Casimir bounds for Fe₁₀ as a 10-site fragment of the face-centred cubic lattice

Sites 1, 2, 4, 5, 7, 8, 9, 10 are Fe²⁺ (s = 2); sites 3, 6 are Fe³⁺ (s = 5/2). H = Σ J Sᵢ·Sⱼ over 18 bonds (model values, cm⁻¹):
J = 50 on 3–6
J = 10 on 1–3, 2–3, 5–6, 6–8
J = 6 on 1–2, 1–4, 2–4, 3–4, 3–7, 4–7, 5–8, 5–9, 6–9, 6–10, 7–10, 8–9, 9–10
Bound E₀, the lowest of its 1.4×10⁷ energies, by splitting H into solvable pieces.

Bounds are rounded outwards (lower ones down, upper ones up). Gaps, the slack and its shares come from the printed numbers.

If H is a sum of pieces, E₀ is at least the sum of their lowest eigenvalues. S(A) sums the spins on the sites A, so S(A)² = Σ s(s+1) + 2Σ Sᵢ·Sⱼ. Two such spins of sizes a and b, coupled to c (written a ⊗ b → c), have S(A)·S(B) = [c(c+1) − a(a+1) − b(b+1)]/2. Images are under the 8 symmetries generated by (5 8), (1 2) and (1 5)(2 8)(3 6)(4 9)(7 10).

Minimizing each bond, E₀ ≥ −9×6×2×(2 + 1) − 4×10×2×(5/2 + 1) − 4×6×2×(5/2 + 1) − 50×(5/2)×(5/2 + 1) = −1209.5. That would need S₃·S(1,2,4,6,7) = −4×7 − 8.75 = −36.75, below its minimum −28.75.

A star is a site with some of its neighbours. A linear program shares the couplings among stars:
  3 S₁·S(2,3,4) ≥ −3×2×(13/2 + 1) = −45; likewise S₂·S(1,3,4), S₅·S(6,8,9) and S₈·S(5,6,9)
  7 S₃·S(1,2,6) ≥ −7×(5/2)×(13/2 + 1) = −131.25; likewise S₆·S(3,5,8)
  6 S₃·S(4,6,7) ≥ −6×(5/2)×(13/2 + 1) = −112.5; likewise S₆·S(3,9,10)
  3 S₄·S(1,2,7) ≥ −3×2×(6 + 1) = −42; likewise S₉·S(5,8,10)
  3 S₇·S(4,10) ≥ −3×2×(4 + 1) = −30; likewise S₁₀·S(7,9)
  24 S₃·S₆ ≥ −24×(5/2)×(5/2 + 1) = −210
Pairs in several pieces get their full J: 2×3 = 6 on 1–2, 1–4, 4–7, 7–10; 7 + 3 = 10 on 1–3; 24 + 2×7 + 2×6 = 50 on 3–6 (and pairs equivalent by symmetry). So E₀ ≥ −4×45 − 2×131.25 − 2×112.5 − 2×42 − 2×30 − 210 = −1021.5. No weights do better: ⟨Sᵢ·Sⱼ⟩ = −5 on 1–2, 1–3, 1–4, 2–3, 2–4, 3–4, 3–7, 5–6, 5–8, 5–9, 6–8, 6–9, 6–10, 8–9; −8.75 on 3–6; −4 on 4–7, 9–10; −6 on 7–10 obeys all such inequalities at this energy. But it makes S(1,2,3,4)² = 26.75 + 2×(−6×5) = −33.25, below its minimum 0.75.

Adding triangles and tetrahedra:
  3 S(1,2,3,4)² ≥ 3×(1/2)×(3/2) = 2.25; likewise S(5,6,8,9)²
  3 S₇·S(3,4,10) ≥ −3×2×(13/2 + 1) = −45; likewise S₁₀·S(6,7,9)
  4 S₃·S(1,6) ≥ −4×(5/2)×(9/2 + 1) = −55; likewise S₃·S(2,6), S₆·S(3,5) and S₆·S(3,8)
  3 S₇·S(3,4) ≥ −3×2×(9/2 + 1) = −33; likewise S₁₀·S(6,9)
  34 S₃·S₆ ≥ −34×(5/2)×(5/2 + 1) = −297.5
Pairs in several pieces get their full J: 6 + 4 = 10 on 1–3; 34 + 4×4 = 50 on 3–6; 2×3 = 6 on 3–7, 4–7, 7–10 (and pairs equivalent by symmetry). Subtract the squares' s(s+1) terms, 18×6 + 6×8.75 = 160.5. So E₀ ≥ 2×2.25 − 2×45 − 4×55 − 2×33 − 297.5 − 160.5 = −829.5. Bicliques such as S(3,4)·S(1,2,7) gain nothing.

S(A)², S(B)² and S(A)·S(B) commute, so mixed pieces are solvable too, bonded or not:
  6 S₃·S(1,2,4,6,7) + S(1,2,4,6,7)² is least at 5/2 ⊗ 15/2 → 5: 6×(−21.25) + 63.75 = −63.75 [2 images]
  −2 S₃·S(5,8,9,10) + 0.5 S(5,8,9,10)² is least at 5/2 ⊗ 5 → 15/2: −2×12.5 + 0.5×30 = −10 [2 images]
  4 S₃·S(1,2,6) + 0.75 S(1,2,6)² is least at 5/2 ⊗ 13/2 → 4: 4×(−18.75) + 0.75×48.75 = −38.4375 [2 images]
  3 S₄·S(1,2) + 0.75 S(1,2)² is least at 2 ⊗ 4 → 2: 3×(−10) + 0.75×20 = −15 [2 images]
  3 S₇·S(4,10) ≥ −3×2×(4 + 1) = −30; likewise S₁₀·S(7,9)
  −1.5 S₁·S₆ ≥ −1.5×2×(5/2) = −7.5; likewise S₂·S₆, S₃·S₅ and S₃·S₈
  −3 S₁·S₇ ≥ −3×2×2 = −12; likewise S₂·S₇, S₅·S₁₀ and S₈·S₁₀
  30 S₃·S₆ ≥ −30×(5/2)×(5/2 + 1) = −262.5
Pairs in several pieces get their full J: 2 + 2×1.5 + 1 = 6 on 1–2; 6 + 4 = 10 on 1–3; 3 + 2 + 1 = 6 on 1–4, 4–7; 2 + 1.5 − 1.5 − 2 = 0 on 1–6; 2 + 1 − 3 = 0 on 1–7; 30 + 2×6 + 2×4 = 50 on 3–6; 2 − 2 = 0 on 3–9, 3–10; 2×3 = 6 on 7–10 (and pairs equivalent by symmetry). Subtract the squares' s(s+1) terms, 3.5×8.75 + 18×6 = 138.625. So E₀ ≥ −2×63.75 − 2×10 − 2×38.4375 − 2×15 − 2×30 − 4×7.5 − 4×12 − 262.5 − 138.625 = −793.5.

Any state's mean energy bounds E₀ from above. A collinear state with 3, 4, 5, 8, 10 down frustrates 1–2, 3–4, 5–8, 6–9 and gives −312.5 − 4×50 − 2×30 − 7×24 + 2×24 + 2×30 = −632.5. In a coupled state Sᵢ acts as gᵢS(A) (projection theorem), with g = 1 at first. Joining A to B adds the energy K times the product S(A)·S(B), where K = Σ J gᵢgⱼ over the bonds between them:
  Align S(1,2,7) to 6: g = 1/3, inner bonds 6×4 = 24.
  Align S(5,8,10) to 6: g = 1/3, inner bonds 6×4 = 24.
  S(1,2,7) with S₄, 6 ⊗ 2 → 4: product (20 − 42 − 6)/2 = −14, K = 3×6×(1/3) = 6, energy −84; g scales by (42 − 14)/20 = 7/5 and −2/5.
  S(1,2,4,7) with S₆, 4 ⊗ 5/2 → 13/2: product (48.75 − 20 − 8.75)/2 = 10, K = 0, energy 0; g scales by (20 + 10)/48.75 = 8/13 and 5/13.
  S(1,2,4,6,7) with S₃, 13/2 ⊗ 5/2 → 4: product (20 − 48.75 − 8.75)/2 = −18.75, K = 2×10×(56/195) + 6×(−16/65) + 50×(5/13) + 6×(56/195) = 4918/195, energy −12295/26; g scales by (48.75 − 18.75)/20 = 3/2 and −1/2.
  S(1,2,3,4,6,7) with S₉, 4 ⊗ 2 → 6: product (42 − 20 − 6)/2 = 8, K = 6×(15/26) = 45/13, energy 360/13; g scales by (20 + 8)/42 = 2/3 and 1/3.
  S(1,2,3,4,6,7,9) with S(5,8,10), 6 ⊗ 6 → 0: product (0 − 42 − 42)/2 = −42, K = 2×10×(1/3)×(5/13) + 6×(1/3)×(5/13) + 6×(56/195)×(1/3) + 3×6×(1/3)×(1/3) = 384/65, energy −16128/65.
So E₀ ≤ 2×24 − 84 − 12295/26 + 360/13 − 16128/65 < −729.31, with S = 0.

method | certified E₀ | relative gap to −745.54
18 bonds | ≥ −1209.50 | 62%
+ 98 stars | ≥ −1021.50 | 37%
+ 12 triangles and tetrahedra | ≥ −829.50 | 11%
+ 13 bicliques | ≥ −829.50 | 11%
19 pieces as above | ≥ −793.50 | 6.4%
SDP, ⟨O†O⟩ ≥ 0 for O linear in the spins (17 moments, <0.1 s) | ≥ −907.33 | 22%
SDP, O quadratic (290 moments, 0.3 s) | ≥ −746.39 | 0.11%
collinear | ≤ −632.50 | 15%
coupled | ≤ −729.31 | 2.2%
matrix-product state (80 multiplets kept, S = 0, 3 s) | ≤ −745.54 | 0

Uncertified ⟨Sᵢ·Sⱼ⟩, averaged over images, in the matrix-product state (coupled state in brackets): 4.00 (4.00) on 1–2, −5.01 (−5.38) on 1–3, −4.68 (−4.67) on 1–4, 4.29 (4.62) on 3–4, −7.88 (−7.21) on 3–6, −4.62 (−5.38) on 3–7, −4.57 (−4.67) on 4–7, −4.69 (−4.02) on 7–10. The last split's slack, −745.54 + 793.5 = 47.96, divides among its pieces by how far their means in that state (from unrounded correlations) exceed their minima:
piece | mean | minimum | share with images
30 S₃·S₆ | −236.4 | −262.5 | 54%
3 S₇·S(4,10) | −27.8 | −30 | 9%
4 S₃·S(1,2,6) + 0.75 S(1,2,6)² | −36.3 | −38.4375 | 9%
6 S₃·S(1,2,4,6,7) + S(1,2,4,6,7)² | −61.8 | −63.75 | 8%
3 S₄·S(1,2) + 0.75 S(1,2)² | −13.1 | −15 | 8%
−1.5 S₁·S₆ | −6.85 | −7.5 | 5%
−2 S₃·S(5,8,9,10) + 0.5 S(5,8,9,10)² | −9.00 | −10 | 4%
−3 S₁·S₇ | −11.81 | −12 | 2%
Rounding makes the shares total 99%.